Chiral Rabi model with a Kerr term: fifth level of a sector

A doublet (σz = ±1, σ₊ = σ₋† = |↑⟩⟨↓|) couples to untruncated oscillators a and b. In units of a's quantum,
H = a†a + b†b + σz + 0.2a†²a² + (aσ₊ + a†σ₋) + (b†σ₊ + bσ₋).
Enclose the fifth-lowest eigenvalue E among the states that H connects to |0,0,↑⟩ (no quanta in a, none in b).

Bounds are rounded outwards (lower ones down, upper ones up). Gaps come from the printed numbers.

bσ₋ annihilates |0,0,↑⟩, and a†σ₋ and b†σ₊ alternately generate |0,0,↑⟩, |1,0,↓⟩, |1,1,↑⟩, |2,1,↓⟩, |2,2,↑⟩, …. In this chain d(n) = ⟨n|H|n⟩ and β(n) = ⟨n−1|H|n⟩², counting sites from 0.
|j,j,↑⟩: d(2j) = j + j + 1 + 0.2j(j−1) = 0.2j² + 1.8j + 1, β(2j) = j.
|j+1,j,↓⟩: d(2j+1) = (j+1) + j − 1 + 0.2j(j+1) = 0.2j² + 2.2j, β(2j+1) = j+1.
Thus d = 1, 0, 3, 2.4, 5.4, 5.2, 8.2, 8.4, … and β = 0, 1, 1, 2, 2, 3, 3, 4, ….

For any weight q > 0, a link can lower the energy by at most qψ(n)² + (β/q)ψ(n−1)², by a completed square. So H ≥ diag R, with R(n) = d(n) − q(n) − β(n+1)/q(n+1) and q(0) = 0. For the tail, q(2j) = 0.625j and q(2j+1) = 0.625(j+1) give
R(2j) = 0.2j² + 1.8j + 1 − 0.625j − 1.6 = 0.2j² + 1.175j − 0.6,
R(2j+1) = 0.2j² + 2.2j − 0.625(j+1) − 1.6 = 0.2j² + 1.575j − 2.225.
Beyond site 10, R(n) ≥ R(11) = 10.65 ≥ x = 4.27, so there the pivots of H − x, eliminated inwards by p(n) = d(n) − x − β(n+1)/p(n+1), are at least q(n). From q(11) = 3.75, rounding down:
p(10): 10.73 − 6/3.75 → 9.13
p(9): 7.73 − 5/9.13 → 7.182
p(8): 7.13 − 5/7.182 → 6.433
p(7): 4.13 − 4/6.433 → 3.508
p(6): 3.93 − 4/3.508 → 2.789
p(5): 0.93 − 3/2.789 → −0.146
p(4): 1.13 + 3/0.146 → 21.677
p(3): −1.87 − 2/21.677 → −1.963
p(2): −1.27 + 2/1.963 → −0.252
p(1): −4.27 + 1/0.252 → −0.302
p(0): −3.27 + 1/0.302 → 0.041
With four negative pivots, Sylvester's law of inertia allows at most four levels below x, so E ≥ 4.27.

Cutting the chain after site 10 can only raise each level (Ritz). At x = 4.272, rounding up:
p(10): 10.728 → 10.728
p(9): 7.728 − 5/10.728 → 7.262
p(8): 7.128 − 5/7.262 → 6.44
p(7): 4.128 − 4/6.44 → 3.507
p(6): 3.928 − 4/3.507 → 2.788
p(5): 0.928 − 3/2.788 → −0.148
p(4): 1.128 + 3/0.148 → 21.399
p(3): −1.872 − 2/21.399 → −1.965
p(2): −1.272 + 2/1.965 → −0.254
p(1): −4.272 + 1/0.254 → −0.334
p(0): −3.272 + 1/0.334 → −0.277
Five are negative, so E < 4.272.

Likewise, with more digits and enough sites to converge, for levels 1 to 6:
level | uncoupled | lower | upper
1 | 0 | −0.8550 | −0.8549
2 | 1 | 0.9254 | 0.9255
3 | 2.4 | 1.6264 | 1.6265
4 | 3 | 3.2007 | 3.2008
5 | 5.2 | 4.2708 | 4.2709
6 | 5.4 | 5.9138 | 5.9139
Levels 2 and 3 stay at least 0.700 apart.

Levels 4 to 6 have the mean spacing D ≈ 1.36. Each row is a separate certificate, whose pivots keep more digits than the worked ones.
last site kept | lower (pivots) | upper (chain cut there) | gap/D | time
4 | 1.72 (tail) | 6.08 | 3.2 | 4 ms
5 | 4.19 | 4.53 | 0.25 | 4 ms
7 | 4.243 | 4.281 | 0.028 | 3 ms
8 | 4.2688 | 4.2720 | 0.0024 | 3 ms
10 | 4.270823 | 4.270838 | 1.1e-5 | 4 ms
12 | 4.270833363 | 4.270833383 | 1.5e-8 | 5 ms
(tail): set by the least R further out.

The uncertified eigenvector's largest weights are 48% on |1,1,↑⟩, 25% on |2,1,↓⟩ and 15% on |3,2,↓⟩, with ⟨a†a⟩ ≈ 1.73, ⟨b†b⟩ ≈ 1.28 and ⟨σz⟩ ≈ 0.097.